Lattice gas on a chain with the infinite-range repulsion 216/r³, altered at short range

Each site of an infinite chain holds at most one classical particle, and every pair at distance r costs V(r) = 216/r³, except that V(1) = 3, V(2) = 3 and V(3) = 3. Bound the least energy per site, E₀, over all configurations of density θ = 3/11, 1/2, 6/11 or 5/9.

Bounds, including those on the terms of a sum, are rounded outwards (lower ones down, upper ones up) after allowing for numerical error, so even a round value can move by one in the last place. Gaps come from the printed bounds.

Number the particles along the chain. The distance from one to its k-th successor is an integer with mean k/θ. If a potential U is convex, Jensen's inequality says that it costs least when that distance takes only the two nearest integers. Summing over k gives Hubbard's lower bound.

Here V = 3, 3, 3, 27/8, 1.728, 1, … is not convex, as its second difference is −2.022 at r = 4. The greatest convex U below V differs from it in U(2) = 13/5, U(3) = 11/5, U(4) = 9/5 and U(5) = 7/5.

Another bound treats distances below R exactly, by a linear program over the frequencies of R-site windows. The positive tail can be dropped, or kept as a convex potential by extending it linearly inwards. For R = 4 the extension is 8.316, 6.669 and 5.022 at r = 1, 2 and 3, which leaves −5.316, −3.669 and −2.022 for the windows. Hubbard's bound on the convex part is then added to theirs.

At θ = 3/11, k = 1 to 3 cost at least (U(3) + 2U(4))/3 ≥ 1.93333, (2U(7) + U(8))/3 ≥ 0.56045 and U(11) ≥ 0.16228 per particle. Each further 3 in k adds 11 to the distances, and all those terms add at least 0.17598. The sum, times θ, gives E₀ ≥ 0.77237. The most even pattern, 10010001000 repeated, has E ≤ 1.13147. Domains that repeat 110000011000000 on 15/22 and 1100000 on 7/22 of the chain do better, with E ≤ 0.79471. So Hubbard's bound leaves a gap of 2.8% of that energy. The table gives the lower bounds from windows, with their gaps.

R | tail dropped | tail kept
4 | 0.09090 (89%) | −1.68663 (312%)
6 | 0.38181 (52%) | 0.77237 (2.8%)
8 | 0.62178 (22%) | 0.77372 (2.6%)
10 | 0.73329 (7.7%) | 0.78388 (1.4%)

So 0.78388 ≤ E₀ ≤ 0.79471.

At θ = 1/2, k = 1 costs at least U(2) = 2.6 per particle. Each further step in k adds 2 to the distances, and all those terms add at least 3.8805. The sum, times θ, gives E₀ ≥ 3.2402. The most even pattern, 10 repeated, has E ≤ 4.2278. Repeating 11110000 does better, with E ≤ 3.5267. So Hubbard's bound leaves a gap of 8.1%.

R | tail dropped | tail kept
4 | 1.5000 (57%) | 0.5587 (84%)
6 | 2.4659 (30%) | 3.4924 (0.97%)
8 | 2.9521 (16%) | 3.4924 (0.97%)
10 | 3.2742 (7.2%) | 3.5023 (0.69%)

So 3.5023 ≤ E₀ ≤ 3.5267.

At θ = 6/11, k = 1 to 6 cost at least (U(1) + 5U(2))/6 ≥ 2.66666, (U(3) + 2U(4))/3 ≥ 1.93333, (U(5) + U(6))/2 = 1.2, (2U(7) + U(8))/3 ≥ 0.56045, (5U(9) + U(10))/6 ≥ 0.28291 and U(11) ≥ 0.16228 per particle. Each further 6 in k adds 11 to the distances, and all those terms add at least 0.41398. The sum, times θ, gives E₀ ≥ 3.9379. The most even pattern, 11010101010 repeated, has E ≤ 4.9275. Domains that repeat 111100011110000 on 15/22 and 1111000 on 7/22 of the chain do better, with E ≤ 4.4218. So Hubbard's bound leaves a gap of 11%.

R | tail dropped | tail kept
4 | 1.9090 (57%) | 1.4422 (67%)
6 | 3.1540 (29%) | 4.3779 (0.99%)
8 | 3.8087 (14%) | 4.3779 (0.99%)
10 | 4.1186 (6.9%) | 4.4011 (0.47%)

So 4.4011 ≤ E₀ ≤ 4.4218.

At θ = 5/9, k = 1 to 5 cost at least (U(1) + 4U(2))/5 = 2.68, (2U(3) + 3U(4))/5 = 1.96, (3U(5) + 2U(6))/5 = 1.24, (4U(7) + U(8))/5 ≥ 0.58816 and U(9) ≥ 0.29629 per particle. Each further 5 in k adds 9 to the distances, and all those terms add at least 0.61070. The sum, times θ, gives E₀ ≥ 4.0973. The most even pattern, 110101010 repeated, has E ≤ 5.0873. Domains that repeat 111100011110000 on 5/12 and 1111000 on 7/12 of the chain do better, with E ≤ 4.6235. So Hubbard's bound leaves a gap of 11%.

R | tail dropped | tail kept
4 | 2.0000 (57%) | 1.6428 (64%)
6 | 3.3069 (28%) | 4.5790 (0.96%)
8 | 3.9991 (14%) | 4.5790 (0.96%)
10 | 4.3062 (6.9%) | 4.6051 (0.40%)

So 4.6051 ≤ E₀ ≤ 4.6235.

The linear programs took 0.6 s.